23 + 12 + 4 unequal charges on the sphere S² with the logarithmic repulsion −ln r

39 classical particles lie on the unit sphere in ℝ³: 23 of kind A with charge q = 1, 12 of kind B with charge q = 2 and 4 of kind C with charge q = 6. A pair at chord distance r has the energy qq′ times −ln r. Enclose the lowest total energy E₀.

Bounds are rounded outwards (lower ones down, upper ones up). Unless stated otherwise, gaps come from the printed bounds.

With t = x·y = 1 − r²/2, two unit charges have f(t) = −½ ln(2 − 2t). The zonal polynomials of S² are P₁ = t, P₂ = (3t² − 1)/2, P₃ = (5t³ − 3t)/2, P₄ = (35t⁴ − 30t² + 3)/8, … By the addition theorem, Σ_ij z_i z_j P_k(t_ij) ≥ 0 for any weights z.

First take z = q. Then any h = Σ c_k P_k ≤ f with c₁, c₂, … ≥ 0 gives E₀ ≥ [5041c₀ − 215h(1)]/2, as Σq = 71 and Σq² = 215. That is the Delsarte–Yudin problem for M = 5041/215 ≈ 23.447 equal particles. If their low multipoles vanished, a particle's partners would have Σ t^j = M⟨t^j⟩ − 1, with the uniform average ⟨t^j⟩, that is −1, 6.8155, −1, 3.6893, −1, 2.3495, … The best h of degree m touches f at the nodes t of their Gauss or Radau rule, with weights w, and proves 107.5 Σ w f. The table skips some m, and uses the unrounded t and w.
m | t (w) | f(t) | lower bound
1 | −0.045 (22.45) | −0.3684 | −889
2 | −1 (5.57), 0.271 (16.87) | −0.6931, −0.1884 | −758
3 | −0.601 (11.08), 0.498 (11.36) | −0.5818, −0.002150 | −695.8
4 | −1 (2.44), −0.335 (11.28), 0.597 (8.73) | −0.6931, −0.4910, 0.1082 | −675.5
5 | −0.793 (5.98), −0.079 (9.69), 0.664 (6.78) | −0.6386, −0.3845, 0.1994 | −665.5
7 | −0.895 (3.12), −0.478 (6.39), 0.132 (7.43), 0.704 (5.5) | −0.6662, −0.5419, −0.2760, 0.2622 | −661.6

A single h touches f at the same t for all pairs, whatever their charges. Instead give pairs of the kinds a and b their own h_ab = c_ab + Σ G_k[a, b] P_k ≤ f. If the matrices G_k are positive semidefinite, each multipole term T_k = ½ Σ_ij q_i q_j G_k[a_i, a_j] P_k(t_ij) is nonnegative, and E is a constant plus Σ_pairs qq′(f − h_ab) + Σ T_k. A certificate of degree 3, checked in interval arithmetic, is
h_AA = −0.2457 + 0.648 P₁ + 0.255 P₂ + 0.116 P₃
h_AB = −0.2453 + 0.641 P₁ + 0.248 P₂ + 0.106 P₃
h_AC = −0.2482 + 0.616 P₁ + 0.22 P₂ + 0.075 P₃
h_BB = −0.2459 + 0.636 P₁ + 0.242 P₂ + 0.098 P₃
h_BC = −0.2494 + 0.61 P₁ + 0.214 P₂ + 0.069 P₃
h_CC = −0.256 + 0.586 P₁ + 0.19 P₂ + 0.049 P₃
The G_k pass an exact positivity test, with determinants 2.5×10⁻⁷, 4.0×10⁻⁸, 4.2×10⁻⁸. The constant is qq′c_ab for each pair, less ½q² Σ_k G_k[a, a] for each particle:
E₀ ≥ 253 × (−0.2457) + 552 × (−0.2453) + 552 × (−0.2482) + 264 × (−0.2459) + 576 × (−0.2494) + 216 × (−0.256) − 11.5 × 1.019 − 24 × 0.976 − 72 × 0.825 = −692.9846.

Semidefinite programs give the best certificates. The middle columns are the dual optimum's nearest shell with at least 0.05 partners, as t (partners), and are uncertified.
degree | A around A | A around B | A around C | B around B | B around C | C around C | lower bound | seconds
1 | 0.015 (22) | 0.001 (23) | −0.061 (23) | −0.014 (11) | −0.076 (12) | −0.142 (3) | −888 | 0.08
2 | 0.352 (17.5) | 0.332 (17.24) | 0.246 (16.32) | 0.312 (8.86) | 0.224 (8.42) | 0.127 (2.71) | −756 | 0.1
3 | 0.594 (12.73) | 0.571 (11.66) | 0.459 (9.83) | 0.547 (5.56) | 0.433 (6.21) | 0.309 (2.04) | −692.4 | 0.2
7 | 0.851 (6.01) | 0.817 (3.4) | 0.63 (5.54) | 0.781 (3.02) | 0.589 (3.97) | 0.366 (1.6) | −651.43 | 0.5
11 | 0.9 (2.9) | 0.848 (3.22) | 0.695 (4.66) | 0.791 (2.61) | 0.619 (2.42) | 0.411 (1.56) | −648.175 | 0.9
18 | 0.9 (2.23) | 0.854 (3.3) | 0.699 (5.91) | 0.8 (1.72) | 0.627 (3.2) | 0.009 (1.71) | −647.996 | 1.8
24 | 0.901 (2.09) | 0.854 (3.28) | 0.699 (6.4) | 0.8 (1.95) | 0.626 (2.7) | 0.413 (0.1) | −647.992 | 3.3

The best of 800 numerical descents (point group C1) has its nearest pairs in these ranges (up to four in a row).
pairs | t (partners) | energy of all such pairs
A around A | 0.93 to 0.88 (2.35), 0.75 to 0.46 (4.26), 0.38 to −0.99 (15.39) | −54.370
A around B | 0.88 to 0.79 (3.33), 0.72 to −0.99 (19.67) | −126.458
A around C | 0.72 to 0.67 (5), 0.57 (0.25), 0.46 to 0.33 (3.75), 0.24 to −0.15 (4.5) | −142.273
B around B | 0.83 to 0.77 (1.67), 0.57 to 0.43 (2), 0.31 (0.17), 0.23 (0.17) | −65.885
B around C | 0.65 to 0.58 (3), 0.33 to 0.1 (3.25), 0.01 (0.25), −0.08 to −0.1 (0.5) | −165.324
C around C | 0.41 (0.5), −0.06 (0.5), −0.15 (0.5), −0.24 (0.5) | −93.537
So −647.992 ≤ E₀ ≤ −647.847. Relative to the correlation energy (the 181.8 saved over random positions), the gap is 7.6% with a single h of degree 7, and with matrices 132% at degree 1, 59% at 2, 25% at 3, 2.0% at 7, 0.18% at 11, 0.082% at 18 and 0.080% at 24.

From unrounded values, the last gap comes from f − h on AB pairs (13%), f − h on AA pairs (8%), f − h on AC pairs (8%), T₈ (7%) and other terms, each no larger (64% in all). In the degree-24 certificate, the top eigenvectors of G₁, G₂, …, times the charges, weight a C 5.57, 4.77, 3.67, 2.42, 1.15, 0.005, −0.88, −1.39 times as much as an A, against the charge ratio 6.